Bounds on the charge gap of an acyclic C₁₂H₁₄ non-Kekulé diradical in the Hubbard model

The molecule is C₁₂H₁₄, with the SMILES [CH2]C=C(C=C)C(=CC=C)C([CH2])=C. Its 12 carbons, numbered in that order, have one π orbital each, and the 11 bonds are 1–2–3–4–5, 6–7–8–9, 10–11, 3–6, 6–10 and 10–12. The Hamiltonian is H = −t Σ hᵢⱼ + U Σ nᵢ↑nᵢ↓, where hᵢⱼ = Σσ (c†ᵢσ cⱼσ + h.c.) hops along a bond. Here t = 1 and U = 2, so energies are in units of t.

E(N) is the lowest energy of this finite lattice model with N π electrons and any spin. We bound Δ = E(13) + E(11) − 2E(12), the model's ionization energy less its electron affinity.

Bounds are rounded outwards (lower ones down, upper ones up). Differences and percentages come from the printed numbers.

The Hückel levels are ±2.2361, ±1.6180, ±1.4142, ±1, ±0.6180 and 0 (twice), so 12 free electrons leave an open shell, with two in the two orbitals at 0. The graph is bipartite, so particle–hole symmetry gives E(13) = E(11) + 2.

energy | N = 11 | N = 12 | N = 13 | second difference
free electrons | −13.7726 | −13.7726 | −13.7726 | 0.0000
least interaction energy | 0 | 0 | 2 | 2
best determinant found (upper bounds) | −9.058 | −8.411 | −7.058 | 0.706
Lanczos vector (upper bounds) | −9.857 | −9.133 | −7.857 | 0.552

The Lanczos vectors have spins 1/2, 0 and 1/2. To prove Δ > 0, lower bounds on E(11) and E(13) must add up to more than 2×(−9.133) = −18.266. For each N we minimize ⟨H⟩ over moments for which ⟨A†B⟩ is a positive semidefinite matrix and ⟨A†(Σnᵢ − N)⟩ = 0, averaging over the four permutations of the atoms that preserve H, and verify the dual solution in interval arithmetic. For N = 11 and 13 every multiplet has a member with total Sᶻ = ½, so that is fixed too. Rung 0 draws A and B from 1, cᵢσ, nᵢ, nᵢ↑nᵢ↓, cᵢ↑cᵢ↓ and the spins Sᵢ, and each later rung adds a family, all together with adjoints, spin-rotated images and i ↔ j.

rung | added | most moments | seconds | E(11) ≥ | E(12) ≥ | E(13) ≥ | Δ ≥ | Δ ≤
0 | – | 538 | 1.0 | −13.773 | −13.773 | −11.773 | −7.280 | 9.832
1 | nᵢ↓cᵢ↑ on the 12 atoms | 772 | 1.5 | −10.471 | −9.796 | −8.471 | −0.676 | 1.878
2 | Sᶻᵢcⱼ↑ + S⁻ᵢcⱼ↓ on the 11 bonds | 1520 | 6.5 | −10.138 | −9.412 | −8.138 | −0.010 | 1.110
3 | Sᶻᵢcₖ↑ + S⁻ᵢcₖ↓ on the 13 pairs i, k two bonds apart | 2951 | 28 | −10.007 | −9.271 | −8.007 | 0.252 | 0.828
4 | c†ᵢσ cⱼσ′ and cᵢσ cⱼσ′ on the 11 bonds | 3857 | 65 | −10.000 | −9.266 | −8.000 | 0.266 | 0.818

Rung 3 is the first to prove Δ > 0. By the last, 12 electrons are favoured over both 11 and 13 for every chemical potential between −9.133 + 10.000 = 0.867 and −8.000 + 9.133 = 1.133. The last brackets on the three energies are 0.143, 0.133 and 0.143 wide, which makes that on Δ 0.552 wide, or 100% of the trial states' |Δ|.

Rung 3 gives these bounds when it is told less about the sector.

rung 3 with | E(11) ≥ | E(12) ≥ | E(13) ≥ | Δ ≥ | Δ ≤
no condition on Sᶻ | −10.019 | −9.271 | −8.019 | 0.228 | 0.828
only ⟨Σnᵢ⟩ = N | −10.019 | −9.271 | −8.019 | 0.228 | 0.828

These are some of the last rung's uncertified moments, with the symmetry-averaged trial states' in brackets.

moment | N = 11 | N = 12 | N = 13
⟨n₁⟩ | 0.900 (0.873) | 1.000 (1.000) | 1.100 (1.127)
⟨n₂⟩ | 0.941 (0.941) | 1.000 (1.000) | 1.059 (1.059)
⟨n₃⟩ | 0.860 (0.814) | 1.000 (1.000) | 1.141 (1.186)
⟨n₆⟩ | 0.919 (0.924) | 1.000 (1.000) | 1.081 (1.076)
⟨n₇⟩ | 0.875 (0.840) | 1.000 (1.000) | 1.125 (1.160)
⟨n₈⟩ | 0.943 (0.946) | 1.000 (1.000) | 1.056 (1.054)
⟨n₉⟩ | 0.902 (0.884) | 1.000 (1.000) | 1.098 (1.116)
Σ⟨nᵢ↑nᵢ↓⟩ | 1.409 (1.522) | 1.773 (1.833) | 2.409 (2.522)

For other values of U rung 2 gives:

U | E(11) | E(12) | E(13) | Δ ≥ | trial Δ | Δ ≤
1 | [−11.701, −11.588] | [−11.341, −11.203] | [−10.701, −10.588] | 0.004 | 0.230 | 0.506
4 | [−8.066, −7.502] | [−6.742, −6.283] | [−4.066, −3.502] | 0.434 | 1.562 | 2.480
8 | [−6.042, −5.279] | [−4.072, −3.607] | [1.958, 2.721] | 3.130 | 4.656 | 5.586
16 | [−4.606, −3.824] | [−2.178, −1.881] | [11.394, 12.176] | 10.550 | 12.114 | 12.708